An electron and a repulsive charge in a spherical cavity with a harmonic potential: hypervirial bounds

In effective atomic units, H = −½∇² + 1/r + 0.005r² acts in the 3D continuum region r < 4, with ψ = 0 at r = 4. Use moments of the density to locate E, the second level with ℓ = 2, and its force on the wall at r = R = 4, meaning −∂E/∂R at fixed potential. Levels are counted within that sector.

Bounds, including intermediate ones, are rounded outwards (lower ones down, upper ones up). Gaps come from the printed numbers.

With r = 4x and e = 32E, u = r × (radial function) obeys −u″ + Qu = eu, where Q = 6/x² + 8/x + (64/25)x². Let ∫u² dx = 1 and w = u′(1)². For g(0) = 0, the commutator with g∂ + ∂g gives ⟨Dg⟩ = g(1)w, where Dg = ½g‴ + 2(e − Q)g′ − Q′g. So
  g = x: w = 2e − 8⟨1/x⟩ − (256/25)⟨x²⟩
  g = x²: w = 4e⟨x⟩ − 12⟨1/x⟩ − 24 − (384/25)⟨x³⟩
  g = x³: w = 6e⟨x²⟩ − 21 − 40⟨x⟩ − (512/25)⟨x⁴⟩
  g = x⁴: w = 8e⟨x³⟩ − 24⟨x⟩ − 56⟨x²⟩ − (128/5)⟨x⁵⟩
  g = x⁵: w = 10e⟨x⁴⟩ − 18⟨x²⟩ − 72⟨x³⟩ − (768/25)⟨x⁶⟩
  g = x⁶: w = 12e⟨x⁵⟩ − 88⟨x⁴⟩ − (896/25)⟨x⁷⟩
  g = x⁷: w = 14e⟨x⁶⟩ + 33⟨x⁴⟩ − 104⟨x⁵⟩ − (1024/25)⟨x⁸⟩
  g = x⁸: w = 16e⟨x⁷⟩ + 84⟨x⁵⟩ − 120⟨x⁶⟩ − (1152/25)⟨x⁹⟩
If Dg > 0 inside and g(1) ≤ 0, the two sides have opposite signs, so no level has that e. Dg is linear in e, so checking two energies excludes all between. The windows below are placed knowing the levels, from local-energy bounds.

g = 5x − 68x² + 405x³ − 1311x⁴ + 2412x⁵ − 2499x⁶ + 1354x⁷ − 298x⁸ has g(1) = 0 and
  x·Dg = e(10x − 272x² + 2430x³ − 10488x⁴ + 24120x⁵ − 29988x⁶ + 18956x⁷ − 4768x⁸) + 776 − 6873x + 15264x² + (149744/5)x³ − (4315488/25)x⁴ + (1281498/5)x⁵ − (661432/5)x⁶ − (958416/25)x⁷ + (2239104/25)x⁸ − (1386496/25)x⁹ + (343296/25)x¹⁰.
At e = 60 that is 776 − 6273x − 1056x² + (878744/5)x³ − (20047488/25)x⁴ + (8517498/5)x⁵ − (9657832/5)x⁶ + (27475584/25)x⁷ − (4912896/25)x⁸ − (1386496/25)x⁹ + (343296/25)x¹⁰, which stays above 1 on 0 < x < 1, coming closest near x = 0.56.
At e = 71 that is 776 − 6163x − 4048x² + (1012394/5)x³ − (22931688/25)x⁴ + (9844098/5)x⁵ − (11307172/5)x⁶ + (32688484/25)x⁷ − (6224096/25)x⁸ − (1386496/25)x⁹ + (343296/25)x¹⁰, which stays above 1.3 on 0 < x < 1, coming closest near x = 0.48.
This excludes 60 ≤ e ≤ 71.

g = 6x − 79x² + 416x³ − 933x⁴ + 4366x⁶ − 9406x⁷ + 9276x⁸ − 4535x⁹ + 889x¹⁰ has g(1) = 0 and
  x·Dg = e(12x − 316x² + 2496x³ − 7464x⁴ + 52392x⁶ − 131684x⁷ + 148416x⁸ − 81630x⁹ + 17780x¹⁰) + 900 − 6840x + 5752x² + (1304664/25)x³ + (30336/25)x⁴ − (17578142/25)x⁵ + (8906464/5)x⁶ − 1820580x⁷ + (17107764/25)x⁸ + (6253544/25)x⁹ − (10685952/25)x¹⁰ + 232192x¹¹ − (1251712/25)x¹².
At e = 76 that is 900 − 5928x − 18264x² + (6047064/25)x³ − (14151264/25)x⁴ − (17578142/25)x⁵ + (28815424/5)x⁶ − 11828564x⁷ + (299098164/25)x⁸ − (148843456/25)x⁹ + (23096048/25)x¹⁰ + 232192x¹¹ − (1251712/25)x¹², which stays above 0.88 on 0 < x < 1, coming closest near x = 0.51.
At e = 80 that is 900 − 5880x − 19528x² + (6296664/25)x³ − (14897664/25)x⁴ − (17578142/25)x⁵ + (29863264/5)x⁶ − 12355300x⁷ + (313939764/25)x⁸ − (157006456/25)x⁹ + (24874048/25)x¹⁰ + 232192x¹¹ − (1251712/25)x¹², which stays above 0.85 on 0 < x < 1, coming closest near x = 0.28.
This excludes 76 ≤ e ≤ 80.

Local-energy bounds show that the second level is the only one between e = 80 and 135, with the next Δ ≈ 71.4 higher. For each degree of g, linear programs extend chains of excluded windows inwards from those two values until the steps become small, each aimed part of the way to the known level and checked exactly. On what is left, any g with g(1) = 1 puts w between the extremes of Dg.
degree | new windows | e ≥ | e ≤ | gap/Δ | w ≥ | w ≤ | seconds
4 | 0 | 80 | 135 | 0.77 | – | – | 0.04
6 | 0 | 80 | 135 | 0.77 | – | – | 0.06
8 | 0 | 80 | 135 | 0.77 | – | – | 0.08
10 | 4 | 89 | 135 | 0.64 | – | – | 0.2
12 | 14 | 97 | 109 | 0.17 | 175 | 198 | 0.5
14 | 11 | 98.9 | 100.5 | 0.022 | 178.1 | 181.0 | 0.5
16 | 14 | 99.70 | 99.92 | 0.0031 | 179.62 | 180.05 | 0.8
The best of these give 3.1156 ≤ E ≤ 3.1225, and the force w/(2R³) = w/128 lies between 1.4032 and 1.4067.

The eigenfunction has e ≈ 99.8, ⟨1/x⟩ ≈ 1.985, ⟨x⟩ ≈ 0.5808 and ⟨x²⟩ ≈ 0.3814 (uncertified), so the first relation reads w ≈ 199.6 − 15.9 − 3.9 ≈ 180.